Ground-state phase diagram of the Ising model on the rectangular lattice

The infinite rectangular lattice consists of the integer points (x, y), with metric R² = x² + 2y². Each site has a spin σ = ±1, and H = Σ J σᵢσⱼ − Σ h σᵢ, counting each pair once, with couplings labelled by symmetry class.

class | R² | example | pairs per site
1 | 1 | (0,0) to (1,0) | 1
2 | 2 | (0,0) to (0,1) | 1
6 | 8 | (0,0) to (0,2) | 1

Bound the ground-state energy per site, E₀, for all real J₁, J₂, J₆ and h.

With spatial averages M = ⟨σ⟩ and C = ⟨σᵢσⱼ⟩, the energy per site is E = −hM + J₁C₁ + J₂C₂ + J₆C₆. An inequality that holds in every state of a small cluster can be averaged over all the cluster's symmetry images. That makes it a linear constraint on these moments in any configuration, periodic or not. Below, a, b, c, … are the values on a cluster's sites, in order, and brackets give the classes of their pairs. A star marks the image under reversal of all spins.

On the pair a (0,0), b (0,2) [in class 6], L₁ = ⟨(1−a)(1−b)⟩ = 1 − 2M + C₆ ≥ 0.
On (0,0), (0,1) [in class 2], L₂ = ⟨(1−a)(1−b)⟩ = 1 − 2M + C₂ ≥ 0.
On (0,0), (1,0) [in class 1], L₃ = ⟨(1−a)(1−b)⟩ = 1 − 2M + C₁ ≥ 0.
On the straight row a (0,0), b (0,1), c (0,2) [ab, bc in class 2; ac in 6], ⟨(a−b+c)²⟩ = 3 − 4C₂ + 2C₆ ≥ 1, as the sum is odd, so L₄ = 1 − 2C₂ + C₆ ≥ 0.
On the sites of L₄, (a+b+c)² ≥ 1 gives L₅ = 1 + 2C₂ + C₆ ≥ 0.

These and their starred images, with the obvious 1 − C₁ ≥ 0 and 1 − C₆ ≥ 0, enclose a polytope with 11 vertices, listed here up to reversal. As E is linear, its least value at a vertex bounds E₀ from below.

vertex | k with Lₖ = 0 | M | C₁ | C₂ | C₆ | E
I | 1, 2, 3, 4 | 1 | 1 | 1 | 1 | J₁ + J₂ + J₆ − h
II | 2, 2*, 5 | 0 | 1 | −1 | 1 | J₁ − J₂ + J₆
III | 3, 3*, 4 | 0 | −1 | 1 | 1 | J₂ + J₆ − J₁
IV | 2, 2*, 3, 3*, 5 | 0 | −1 | −1 | 1 | J₆ − J₁ − J₂
V | 1, 2, 5 | 1/3 | 1 | −1/3 | −1/3 | (3J₁ − J₂ − J₆ − h)/3
VI | 1, 2, 3, 5 | 1/3 | −1/3 | −1/3 | −1/3 | (−J₁ − J₂ − J₆ − h)/3
VII | 1, 1*, 4, 5 | 0 | 1 | 0 | −1 | J₁ − J₆
VIII | 1, 1*, 3, 3*, 4, 5 | 0 | −1 | 0 | −1 | −J₁ − J₆

Periodic structures realize these:
I: σ = +1 everywhere.
II: σ = −1 only where y ≡ 0 mod 2 (2-site cell).
III: σ = −1 only where x ≡ 0 mod 2 (2-site cell).
IV: σ = −1 only where x + y ≡ 0 mod 2 (2-site cell).
V: σ = −1 only where y ≡ 0 mod 3 (3-site cell).
VI: σ = −1 only where x − y ≡ 0 mod 3 (3-site cell).
VII: σ = −1 only where y ≡ 0, 1 mod 4 (4-site cell).
VIII: σ = −1 only where 2x + y ≡ 0, 1 mod 4 (4-site cell).

As all 11 are realized, the bound is always exact. A realized vertex is a ground state wherever no adjacent vertex (in brackets) is lower, for example:
VI: 2J₁ + 2J₂ + 2J₆ ≥ h (I), 4J₆ + h ≥ 2J₁ + 2J₂ (IV), J₁ ≥ 0 (V), J₂ + h ≥ 2J₁ + 2J₆ (VIII).
VII: J₂ + 2J₆ ≥ h (I), J₂ + 2J₆ + h ≥ 0 (I*), 2J₆ ≥ J₂ + h (V), 2J₆ + h ≥ J₂ (V*), J₁ ≤ 0 (VIII).
VIII: 2J₁ + J₂ + 2J₆ ≥ h (I), 2J₁ + J₂ + 2J₆ + h ≥ 0 (I*), J₂ + 2J₆ ≥ 0 (III), 2J₆ ≥ J₂ (IV), 2J₁ + 2J₆ ≥ J₂ + h (VI), 2J₁ + 2J₆ + h ≥ J₂ (VI*), J₁ ≥ 0 (VII).

The last table starts from the box in which each moment has its own range, and admits the Lₖ by cluster size. It counts the region's vertices and those that a structure realizes. The searches whose results were kept took under 0.01 s, with candidate clusters and inequalities already listed.

inequalities | vertices | realized | relative volume
none | 16 | 2 | 6.17
up to 2 sites | 9 | 5 | 1.54
up to 3 sites | 11 | 11 | 1.00